Nine neutrons in the 0j15/2 shell with an attraction in J = 14 pairs alone: bounds on the lowest I = 5/2 level

Nine neutrons occupy one j = 15/2 orbit, a finite basis of 16 states. In MeV,
H = −n₁₄,
where n_J counts the pairs of angular momentum J = 0, 2, …, 14. The lowest level thus has as many J = 14 pairs as its quantum numbers permit. Bound E, the lowest of the 13 levels with total spin I = 5/2.

Bounds are rounded outwards (lower ones down, upper ones up), and the certificate's collected terms down. Gaps and percentages come from the printed numbers.

⟨H⟩ depends only on the mean n_J ≥ 0, so minimizing it under any conditions that every state obeys bounds E from below. There are 9·8/2 = 36 pairs, so E ≥ 36·(−1) = −36. Written as a sum over pairs, I² fixes X = 6 n₂ + 20 n₄ + 42 n₆ + 72 n₈ + 110 n₁₀ + 156 n₁₂ + 210 n₁₄ at I(I + 1) + 9·7·j(j + 1) = 35/4 + 16065/4 = 4025. These sum rules give −19.1667, at n₀ = 101/6 and n₁₄ = 115/6.

The square of the rank-k multipole operator (k = 2, …, 15) can't be negative. Recoupled into pairs, it is G_k = 9 + 2 Σ R_k(J) n_J ≥ 0, with R_k(J) = −16{15/2 15/2 J; 15/2 15/2 k} (a 6j symbol). The seven holes form pairs too. In a channel of w = 2J + 1 states, reordering the operators counts h_J = n_J + w(1 − 2·9/16) ≥ 0 of them, so n₀ ≥ 1/8, n₂ ≥ 5/8, n₄ ≥ 9/8, n₆ ≥ 13/8, n₈ ≥ 17/8, n₁₀ ≥ 21/8, n₁₂ ≥ 25/8 and n₁₄ ≥ 29/8. With v particles unpaired (the seniority), the quasi-spin Casimir gives n₀ = (9 − v)(9 − v)/32. The levels divide into 1 with v = 3, 5 with v = 5 and 7 with v = 7, so n₀ ≤ 9/8.

Of these 23 inequalities the minimum violates 14. Each step imposes the violated one that raises the bound most. Only the closest runners-up are named, and bounds come from the unrounded minima.
1. G₃ = 9 − (881790 n₀ + 642694 n₂ + 194470 n₄ − 236642 n₆ − 400722 n₈ − 164970 n₁₀ + 294294 n₁₂ + 248430 n₁₄)/440895 is −35.5 there. Imposing G₃ ≥ 0 gives E ≥ −16.3434, at n₄ ≈ 10.58, n₆ ≈ 9.08 and n₁₄ ≈ 16.34. In its place, n₁₂ ≥ 25/8 would give −16.8453, G₁₅ (which was −25) would give −16.9230 and G₅ (which was −42) would give −17.7040.
2. Imposing n₁₂ ≥ 25/8 gives E ≥ −14.0559, at n₄ ≈ 9.30, n₆ ≈ 9.52, n₁₂ = 25/8 and n₁₄ ≈ 14.06. In its place, G₄ (which was −17) would give −14.7445, n₁₀ ≥ 21/8 would give −15.3675 and n₈ ≥ 17/8 would give −16.1049.
3. G₄ = 9 + (529074 n₀ + 297882 n₂ − 57214 n₄ − 233478 n₆ − 82278 n₈ + 179010 n₁₀ + 85722 n₁₂ − 248430 n₁₄)/264537 is −13.6 there. Imposing G₄ ≥ 0 gives E ≥ −12.7648, at n₀ ≈ 5.29, n₆ ≈ 7.00, n₈ ≈ 7.82, n₁₂ = 25/8 and n₁₄ ≈ 12.76. In its place, n₁₀ ≥ 21/8 would give −13.0800.
4. G₅ = 9 − (25194 n₀ + 9386 n₂ − 8758 n₄ − 7462 n₆ + 6738 n₈ + 4914 n₁₀ − 9438 n₁₂ + 11154 n₁₄)/12597 is −10.6 there. Imposing G₅ ≥ 0 gives E ≥ −11.9534, at n₂ ≈ 2.49, n₄ ≈ 8.51, n₈ ≈ 6.55, n₁₀ ≈ 3.37, n₁₂ = 25/8 and n₁₄ ≈ 11.95. In its place, G₁₅ (which was −2.7) would give −12.2292.
5. G₆ = 9 + (125970 n₀ + 21242 n₂ − 55590 n₄ + 4802 n₆ + 39882 n₈ − 36270 n₁₀ + 16354 n₁₂ − 38870 n₁₄)/62985 is −2.03 there. Imposing G₆ ≥ 0 gives E ≥ −11.8860, at n₀ ≈ 1.88, n₄ ≈ 7.97, n₆ ≈ 2.46, n₈ ≈ 4.64, n₁₀ ≈ 4.04, n₁₂ = 25/8 and n₁₄ ≈ 11.89. In its place, n₆ ≥ 13/8 would give −11.9246.
6. Imposing n₀ ≤ 9/8 gives E ≥ −11.8835, at n₀ = 9/8, n₂ ≈ 1.53, n₄ ≈ 6.71, n₆ ≈ 3.14, n₈ ≈ 4.41, n₁₀ ≈ 4.09, n₁₂ = 25/8 and n₁₄ ≈ 11.88. In its place, G₁₁ (which was −3.2) would give −11.8842.
Now all 23 hold. For a certificate, subtract the conditions with rounded multipliers, collect terms, and give all 36 pairs the lowest coefficient:
H ≥ H − 0.2235 G₃ − 0.26783 h₁₂ − 0.25927 G₄ − 0.14361 G₅ − 0.036232 G₆ − 0.0033434 (9/8 − n₀) + 0.0029887 (X − 4025)
≥ −17.159819 + 0.146559 n₀ + 0.146561 n₂ + 0.146564 n₄ + 0.146563 n₆ + 0.146564 n₈ + 0.146569 n₁₀ + 0.146572 n₁₂ + 0.146564 n₁₄
≥ −17.159819 + 36·0.146559 ≥ −11.8837. The unrounded certificate, which isn't printed, proves the stronger −11.8835.
Leaving out one group at a time, the linear program falls to −14.0013 without the odd-rank G_k, to −12.8030 without the even-rank G_k, to −12.1187 without the hole pairs and to −11.8842 without seniority.

Trial states in this sector bound E from above. The one of seniority 3, with n_J ≈ 1.13, 1.41, 2.37, 4.48, 6.18, 5.52, 7.45, 7.46, gives E ≤ −7.4585. One of greatest G₂, with n_J ≈ 0.28, 2.43, 3.77, 4.56, 4.97, 4.89, 6.00, 9.10, gives E ≤ −9.1040. The best I = 5/2 vector in 454 determinants (0.2 s), with n_J ≈ 0.31, 2.35, 3.66, 4.64, 5.03, 5.10, 5.75, 9.16, gives E ≤ −9.1568. The best vector's excess of 2.7269 MeV over −11.8837 comes from the certificate's terms (multiplier times value in the unrounded state), led by 0.2235·3.31 for G₃ (27%), 0.26783·2.62 for h₁₂ (26%), 0.25927·2.53 for G₄ (24%), 0.14361·3.44 for G₅ (18%) and 0.036232·3.63 for G₆ (5%).

For O of the form a†a†a† (T1) or a†a†a (T2), the three-body terms of O†O + OO† ≥ 0 cancel, which leaves 40 matrix conditions on the n_J, of size ≤ 8. Step 6 violates 25, above all T2 at rank 9/2. That one implies 13 n₀ + 8 n₂ + 11 n₄ + 31 n₆ + 13 n₈ − 3 n₁₀ + 102 n₁₂ − 80 n₁₄ ≥ 0, where step 6 has −389, and this cut alone gives −10.8385. With all 40, a minimum (uncertified) has n_J ≈ 1.13, 1.67, 4.45, 4.65, 4.03, 4.77, 5.52, 9.78.
conditions | E ≥ | gap | time
sum rules | −19.1667 | 1001% | <1 ms
linear program | −11.8835 | 273% | 3 ms
+ T1 | −9.9843 | 83% | 30 ms
+ T2 | −9.7830 | 63% | 60 ms
Gaps to the upper bound are shares of the 1 MeV spread of the pair energies. So −9.7830 ≤ E ≤ −9.1568 MeV, with the lower bound from the T2 row, whose own certificate isn't printed.

Nearby spins have these numbers of levels, two lower bounds and upper bound.
I | levels | linear program | + T1, T2 | E ≤
1/2 | 4 | −11.8575 | −9.7501 | −8.6760
3/2 | 10 | −11.8686 | −9.7637 | −8.9122
5/2 | 13 | −11.8835 | −9.7830 | −9.1568
7/2 | 17 | −11.9044 | −9.8096 | −9.1846
9/2 | 21 | −11.9313 | −9.8431 | −9.6160
11/2 | 24 | −11.9642 | −9.8826 | −9.6193
13/2 | 25 | −12.0031 | −9.9266 | −9.6243
15/2 | 29 | −12.0495 | −9.9724 | −9.6323
A further trial vector, of unrestricted spin, puts the ground state at or below −12.2180. Run on all 31 possible spins, listed or not, the linear program leaves 23/2 ≤ I ≤ 63/2 for it, the least bound among the rest being −12.2172 at I = 21/2. Adding T1 and T2 proves that I = 63/2, the least bound among the rest being −12.1555 at I = 19/2, where only the linear program was run.